From DQ towards DQG, one inequality at a time: GaO at 3.4 Å, (9e, 8o)

The bond is stretched from 1.71 to 3.4 Å. H is the Coulomb Hamiltonian of 9 electrons in the 8 natural orbitals of a ²B₁ CASSCF/cc-pVDZ solution, with 15 inner orbitals (8 a₁, 1 a₂, 3 b₁, 3 b₂) kept full. This finite model is defined by its integrals in double precision, and its lower bounds say nothing about the continuum.

Orbitals (C2v labels; main atomic weights; outer means beyond the valence shells):
1 (a₁): mainly s (σ); O 2s 83%, Ga 4s 16%
2 (a₁): σ*; Ga 4s 81%, O 2s 16%
3 (b₂): O 2pπ
4 (a₁): σ; O 2p 65%, Ga 4p 35%
5 (b₁): O 2pπ
6 (a₁): σ*; Ga 4p 62%, O 2p 35%
7 (b₂), 8 (b₁): outer O pπ

The determinant Φ with occupations |22221000⟩ and unpaired spins up lies at −1997.8800 hartree. E is H's lowest doublet eigenvalue, in millihartree (mEh) from there, and −E will be called the correlation energy. Starting from the DQ lower bound, how much does each short violated inequality of type G buy?

Energy bounds are rounded outwards (lower ones down, upper ones up). The gaps and percentages that follow come from the printed numbers.

⟨H⟩ is linear in the one- and two-electron density matrices (the moments), so its minimum under conditions that every state obeys is a lower bound, here certified in interval arithmetic. The minimizing moments are called the optimum. With annihilators a, occupations n = a†a and their total N, ⟨B†B⟩ ≥ 0 for any linear combination B of monomials aa (D), a†a† (Q) or a†a (G). With S_z = S = 1/2, the sum rules are ⟨X(N↑ − 5)⟩ = ⟨X(N↓ − 4)⟩ = ⟨XS₊⟩ = 0 for X = 1 or a†a.

Full CI (588 ²B₁ functions) gives a state Ψ with the leading weights |22221000⟩ 0.733, |22201200⟩ 0.147, |22211100⟩ 0.106, |22111110⟩ 0.0027, |22021020⟩ 0.0024, |22120011⟩ 0.0022 and occupations 1.999, 1.998, 1.986, 1.590, 0.996, 0.412, 0.014, 0.005. Another doublet lies at most about 0.34 mEh higher, so an optimum may resemble a mixture of states more than Ψ. Ψ proves E ≤ −131.24 and is numerically exact, so a lower bound's gap to that is its own slack. DQ gives E ≥ −755.9, a gap of 476% of the correlation energy, and DQG gives E ≥ −144.29 (9.9%, in 1.1 s). Each step below finds a few monomials that expose a violation in the last optimum, imposes the condition on all their combinations (a small block of its matrix), and minimizes again. Progress is given as a share of the way from DQ to DQG. Moments are uncertified, and those of the DQ optimum include the occupations 1.862, 1.612, 1.608, 1.200, 1.599, 0.802, 0.158, 0.159.

Step 1. The optimum violates G on orbitals 4 [σ] and 6 [σ*]. Take B₁ = a†₆↑a₄↑ and B₂ = a†₄↓a₆↓.
rounded mean of | Ψ | DQ
B₁†B₁ = n₄↑(1−n₆↑) = n₄↑ − n₄↑n₆↑ | 0.759 | 0.478
B₂†B₂ = (1−n₄↓)n₆↓ = n₆↓ − n₄↓n₆↓ | 0.170 | 0.109
B₁†B₂ = a†₄↑a₆↑a†₄↓a₆↓ = a†₄↑a†₄↓a₆↓a₆↑ | −0.331 | −0.413
In the last column the cross term's size exceeds the Cauchy–Schwarz limit √(0.478×0.109) = 0.228. For B = B₁ + B₂, ⟨B†B⟩ = 0.478 + 0.109 − 2×0.413 = −0.239, against 0.267 in Ψ. Then E ≥ −754.2, up by 1.7, and 0.3% of the way.

Step 2. The optimum violates G on orbitals 3 [O 2pπ], 4 [σ], 6 [σ*] and 7 [outer O pπ]. Take B₁ = a†₆↓a₄↓, B₂ = a†₄↑a₆↑ and B₃ = a†₃↓a₇↓.
rounded mean of | Ψ | after step 1
B₁†B₁ = n₄↓(1−n₆↓) = n₄↓ − n₄↓n₆↓ | 0.757 | 0.503
B₂†B₂ = (1−n₄↑)n₆↑ = n₆↑ − n₄↑n₆↑ | 0.168 | 0.311
B₃†B₃ = (1−n₃↓)n₇↓ = n₇↓ − n₃↓n₇↓ | 0.007 | 0.071
B₁†B₂ = a†₄↓a₆↓a†₄↑a₆↑ = a†₄↑a†₄↓a₆↓a₆↑ | −0.331 | −0.369
B₁†B₃ = a†₄↓a₆↓a†₃↓a₇↓ = −a†₃↓a†₄↓a₇↓a₆↓ | 0.019 | 0.172
B₂†B₃ = a†₆↑a₄↑a†₃↓a₇↓ = −a†₃↓a†₆↑a₇↓a₄↑ | −0.008 | 0.105
For B = B₁ + B₂ − B₃, the last column gives ⟨B†B⟩ = 0.503 + 0.311 + 0.071 − 2×0.369 − 2×0.172 − 2×0.105 = −0.407, against 0.248 in Ψ. Then E ≥ −747.5, up by 6.7, and 1.4% of the way.

Step 3. The optimum violates G on orbitals 4 [σ], 5 [O 2pπ], 6 [σ*] and 8 [outer O pπ]. Take B₁ = a†₆↑a₅↓ and B₂ = a†₄↑a₈↓.
rounded mean of | Ψ | after step 2
B₁†B₁ = n₅↓(1−n₆↑) = n₅↓ − n₅↓n₆↑ | 0.000 | 0.392
B₂†B₂ = (1−n₄↑)n₈↓ = n₈↓ − n₄↑n₈↓ | 0.000 | 0.009
B₁†B₂ = a†₅↓a₆↑a†₄↑a₈↓ = −a†₄↑a†₅↓a₈↓a₆↑ | 0.000 | −0.222
In the last column the cross term's size exceeds the Cauchy–Schwarz limit √(0.392×0.009) = 0.059. For B = B₁ + 2B₂, ⟨B†B⟩ = 0.392 + 4×0.009 − 4×0.222 = −0.460, against 0.000 in Ψ. Then E ≥ −744.3, up by 3.2, and 1.9% of the way.

Step 4. The optimum violates G on orbitals 1 [mainly s (σ)] and 6 [σ*]. For B = a†₁↓a₆↑, B†B = (1−n₁↓)n₆↑ = n₆↑ − n₁↓n₆↑ has the rounded mean 0.000 in Ψ, but −0.071 in that optimum. Then E ≥ −743.7, up by 0.6, and 2.0% of the way.

Step 5. The optimum violates G on orbitals 3 [O 2pπ], 4 [σ], 6 [σ*] and 7 [outer O pπ]. Take B₁ = a†₆↑a₄↑, B₂ = a†₄↓a₆↓ and B₃ = a†₃↓a₇↓.
rounded mean of | Ψ | after step 4
B₁†B₁ = n₄↑(1−n₆↑) = n₄↑ − n₄↑n₆↑ | 0.759 | 0.517
B₂†B₂ = (1−n₄↓)n₆↓ = n₆↓ − n₄↓n₆↓ | 0.170 | 0.277
B₃†B₃ = (1−n₃↓)n₇↓ = n₇↓ − n₃↓n₇↓ | 0.007 | 0.066
B₁†B₂ = a†₄↑a₆↑a†₄↓a₆↓ = a†₄↑a†₄↓a₆↓a₆↑ | −0.331 | −0.339
B₁†B₃ = a†₄↑a₆↑a†₃↓a₇↓ = −a†₃↓a†₄↑a₇↓a₆↑ | 0.025 | 0.226
B₂†B₃ = a†₆↓a₄↓a†₃↓a₇↓ = −a†₃↓a†₆↓a₇↓a₄↓ | −0.015 | 0.087
For B = B₁ + B₂ − B₃, the last column gives ⟨B†B⟩ = 0.517 + 0.277 + 0.066 − 2×0.339 − 2×0.226 − 2×0.087 = −0.444, against 0.254 in Ψ. Then E ≥ −734.8, up by 8.9, and 3.4% of the way.

Step 6. The optimum violates G on orbitals 2 [σ*], 3 [O 2pπ] and 7 [outer O pπ]. Take B₁ = a†₂↑a₇↓ and B₂ = a†₂↑a₃↓.
rounded mean of | Ψ | after step 5
B₁†B₁ = (1−n₂↑)n₇↓ = n₇↓ − n₂↑n₇↓ | 0.000 | 0.026
B₂†B₂ = (1−n₂↑)n₃↓ = n₃↓ − n₂↑n₃↓ | 0.001 | 0.005
B₁†B₂ = (1 − n₂↑)a†₇↓a₃↓ | 0.000 | −0.119
In the last column the cross term's size exceeds the Cauchy–Schwarz limit √(0.026×0.005) = 0.011. For B = B₁ + B₂, ⟨B†B⟩ = 0.026 + 0.005 − 2×0.119 = −0.207, against 0.001 in Ψ. Then E ≥ −733.0, up by 1.8, and 3.7% of the way.

Step 7. The optimum violates G on orbitals 1 [mainly s (σ)], 4 [σ] and 6 [σ*]. Take B₁ = a†₁↓a₄↑ and B₂ = a†₁↓a₆↑.
rounded mean of | Ψ | after step 6
B₁†B₁ = (1−n₁↓)n₄↑ = n₄↑ − n₁↓n₄↑ | 0.000 | 0.005
B₂†B₂ = (1−n₁↓)n₆↑ = n₆↑ − n₁↓n₆↑ | 0.000 | 0.000
B₁†B₂ = (1 − n₁↓)a†₄↑a₆↑ | 0.000 | −0.072
In the last column B₂ has a mean square of about zero, which by Cauchy–Schwarz leaves no room for such a cross term. For B = B₁ + B₂, ⟨B†B⟩ = 0.005 + 0.000 − 2×0.072 = −0.139, against 0.000 in Ψ. Then E ≥ −731.9, up by 1.1, and 3.9% of the way.

Step 8. The optimum violates G on orbitals 1 [mainly s (σ)] and 2, 6 [σ*]. Take B₁ = a†₂↓a₆↓ and B₂ = a†₁↓a₆↓.
rounded mean of | Ψ | after step 7
B₁†B₁ = (1−n₂↓)n₆↓ = n₆↓ − n₂↓n₆↓ | 0.001 | 0.100
B₂†B₂ = (1−n₁↓)n₆↓ = n₆↓ − n₁↓n₆↓ | 0.000 | 0.074
B₁†B₂ = −n₆↓a†₁↓a₂↓ | 0.000 | −0.158
In the last column the cross term's size exceeds the Cauchy–Schwarz limit √(0.100×0.074) = 0.086. For B = B₁ + B₂, ⟨B†B⟩ = 0.100 + 0.074 − 2×0.158 = −0.142, against 0.001 in Ψ. Then E ≥ −730.1, up by 1.8, and 4.2% of the way.

Step 9. The optimum violates G on orbitals 4 [σ], 5 [O 2pπ], 6 [σ*] and 8 [outer O pπ]. Take B₁ = a†₆↓a₄↓, B₂ = a†₄↑a₆↑ and B₃ = a†₅↓a₈↓.
rounded mean of | Ψ | after step 8
B₁†B₁ = n₄↓(1−n₆↓) = n₄↓ − n₄↓n₆↓ | 0.757 | 0.504
B₂†B₂ = (1−n₄↑)n₆↑ = n₆↑ − n₄↑n₆↑ | 0.168 | 0.300
B₃†B₃ = (1−n₅↓)n₈↓ = n₈↓ − n₅↓n₈↓ | 0.000 | 0.079
B₁†B₂ = a†₄↓a₆↓a†₄↑a₆↑ = a†₄↑a†₄↓a₆↓a₆↑ | −0.331 | −0.272
B₁†B₃ = a†₄↓a₆↓a†₅↓a₈↓ = a†₄↓a†₅↓a₈↓a₆↓ | 0.000 | 0.208
B₂†B₃ = a†₆↑a₄↑a†₅↓a₈↓ = −a†₅↓a†₆↑a₈↓a₄↑ | 0.000 | 0.087
For B = B₁ + B₂ − B₃, the last column gives ⟨B†B⟩ = 0.504 + 0.300 + 0.079 − 2×0.272 − 2×0.208 − 2×0.087 = −0.251, against 0.263 in Ψ. Then E ≥ −725.1, up by 5.0, and 5.0% of the way.

Step 10. The optimum violates G on orbitals 2 [σ*], 5 [O 2pπ] and 8 [outer O pπ]. Take B₁ = a†₂↑a₈↓ and B₂ = a†₂↑a₅↓.
rounded mean of | Ψ | after step 9
B₁†B₁ = (1−n₂↑)n₈↓ = n₈↓ − n₂↑n₈↓ | 0.000 | 0.046
B₂†B₂ = (1−n₂↑)n₅↓ = n₅↓ − n₂↑n₅↓ | 0.000 | 0.035
B₁†B₂ = (1 − n₂↑)a†₈↓a₅↓ | 0.000 | −0.099
In the last column the cross term's size exceeds the Cauchy–Schwarz limit √(0.046×0.035) = 0.040. For B = B₁ + B₂, ⟨B†B⟩ = 0.046 + 0.035 − 2×0.099 = −0.117, against 0.000 in Ψ. Then E ≥ −724.2, up by 0.9, and 5.2% of the way.

Some later steps, taken in the same way:
step | type | the block's lowest eigenvalue | E ≥ | of the way | gap over −E
15 | G | −0.055 | −710.4 | 7.4% | 441%
20 | G | −0.056 | −697.8 | 9.5% | 432%
30 | G | −0.077 | −682.8 | 12% | 420%
40 | G | −0.027 | −668.0 | 14% | 409%

At step 10, withdrawing the block of step 1, 2, 3, 4, 5, 6, 7, 8, 9 or 10 would cost under 0.1, 12.3, 5.4, under 0.1, 11.7, 1.3, 0.9, 2.7, 5.4 or 0.9 mEh. After step 40, the whole matrix still has an eigenvalue of −1.1 in G.